Certified correlations of the spin-1 XXZ chain with single-ion anisotropy and biquadratic exchange

Each site n ∈ ℤ has a spin Sₙ of length 1 (ħ = 1), and

H = Σₙ [SˣₙSˣₙ₊₁ + SʸₙSʸₙ₊₁ + 1.5 SᶻₙSᶻₙ₊₁ + (Sᶻₙ)² − (Sₙ·Sₙ₊₁)²].

Bound the mean of O = SᶻₙSᶻₙ₊₁, averaged over n, in every ground state, and then other correlations.

Bounds, including those on probabilities, are rounded outwards (lower ones down, upper ones up). Widths and probabilities come from the printed bounds.

The spectrum of O runs from −1 to 1. A matrix-product state of bond dimension χ = 48 has energy at most U = −3.6204 per site. A ground state of H is a trial state for H + tΣₙO, so if that operator's energy is at least L(t), then t⟨O⟩ ≥ L(t) − U.

For t = 2, that operator is the sum of the translates of

K = 0.5 (Sˣ₁Sˣ₂ + Sʸ₁Sʸ₂) + 0.5 (Sˣ₂Sˣ₃ + Sʸ₂Sʸ₃) + 1.75 Sᶻ₁Sᶻ₂ + 1.75 Sᶻ₂Sᶻ₃ + 1.08 (Sᶻ₁)² − 1.16 (Sᶻ₂)² + 1.08 (Sᶻ₃)² − 0.5 (S₁·S₂)² − 0.5 (S₂·S₃)².

The sectors of K begin at −5.171 for total Sᶻ = 0, −5.168 for ±1, 0.167 for ±2 and 3.5 for ±3. So ⟨O⟩ ≥ (−5.171 + 3.6204)/2 ≥ −0.776.

For t = −2, take

K = 0.5 (Sˣ₁Sˣ₂ + Sʸ₁Sʸ₂) + 0.5 (Sˣ₂Sˣ₃ + Sʸ₂Sʸ₃) − 0.25 Sᶻ₁Sᶻ₂ − 0.25 Sᶻ₂Sᶻ₃ − 0.45 (Sᶻ₁)² + 1.9 (Sᶻ₂)² − 0.45 (Sᶻ₃)² − 0.5 (S₁·S₂)² − 0.5 (S₂·S₃)².

The sectors of K begin at −3.4281 for total Sᶻ = 0, −3.412 for ±1, −2.116 for ±2 and −0.5 for ±3. The lowest is a root of 100λ³ + 420λ² + 47λ − 746. So ⟨O⟩ ≤ (−3.429 + 3.6204)/(−2) ≤ −0.095.

Averaged over translations, any state's density matrix on S₁…S₅ has equal marginals on its first and last four spins. Minimizing the energy over all such matrices, at round values of t picked with hindsight from the optimization below, gives:

t | L(t) | ⟨O⟩
−5 | −3.501 | ≤ −0.023
−2 | −3.305 | ≤ −0.157
−1 | −3.476 | ≤ −0.144
0.5 | −3.953 | ≥ −0.666
1 | −4.244 | ≥ −0.624
2 | −5.005 | ≥ −0.693

With t optimized for each side, and shown rounded, the interval closes as follows. Each row rests on separate certificates, which are not printed. At infinite t, H drops out, which leaves a bound on O alone, such as an end of its spectrum. Any |t| of 100 or more is also shown as infinite. Widths are fractions of the operator's spectral range.

cluster | L(0) | best t (lower, upper) | ⟨O⟩ | width | time
S₁S₂ | −5.677 | ∞, −5.06 | −1 to −0.011 | 49% | 0.08 s
S₁S₂S₃ | −3.950 | 1.9335, −3.72 | −0.774 to −0.117 | 33% | 0.1 s
S₁…S₄ | −3.948 | 1.94, −3.4 | −0.773 to −0.126 | 32% | 0.2 s
S₁…S₅ | −3.741 | 0.875, −1.7 | −0.621 to −0.158 | 23% | 0.8 s

Without any U, S₁…S₅ allows −1 to 1; with U = −2.562 (χ = 1), −1 to 0.100; with U = −3.231 (χ = 2), −0.882 to −0.048; with U = −3.57 (χ = 4), −0.673 to −0.133.

The same method bounds other means. The last two columns, from the density matrix that gives L(0) and from the trial state, are uncertified.

operator | spectral range | proved on S₁…S₅ | width | at L(0) | trial state
SˣₙSˣₙ₊₁ + SʸₙSʸₙ₊₁ | 2.828 | −1.117 to −0.702 | 15% | −0.960 | −0.958
SᶻₙSᶻₙ₊₁ | 2 | −0.621 to −0.158 | 23% | −0.354 | −0.256
(Sᶻₙ)² | 1 | 0.309 to 0.780 | 47% | 0.542 | 0.450
(Sₙ·Sₙ₊₁)² | 3 | 2.587 to 2.877 | 9.7% | 2.792 | 2.729
SᶻₙSᶻₙ₊₂ | 2 | −0.029 to 0.492 | 26% | 0.175 | 0.074
SˣₙSˣₙ₊₂ + SʸₙSʸₙ₊₂ | 2.828 | 0.179 to 0.862 | 24% | 0.531 | 0.493
SᶻₙSᶻₙ₊₃ | 2 | −0.500 to 0.057 | 28% | −0.184 | −0.052
SˣₙSˣₙ₊₃ + SʸₙSʸₙ₊₃ | 2.828 | −0.871 to −0.149 | 26% | −0.558 | −0.388

These averages over n have consequences. The spin Sₙ has z component 0 with mean probability 22.0 to 69.1%. The signs of ⟨SᶻₙSᶻₙ₊₂⟩ and ⟨SᶻₙSᶻₙ₊₃⟩ stay open.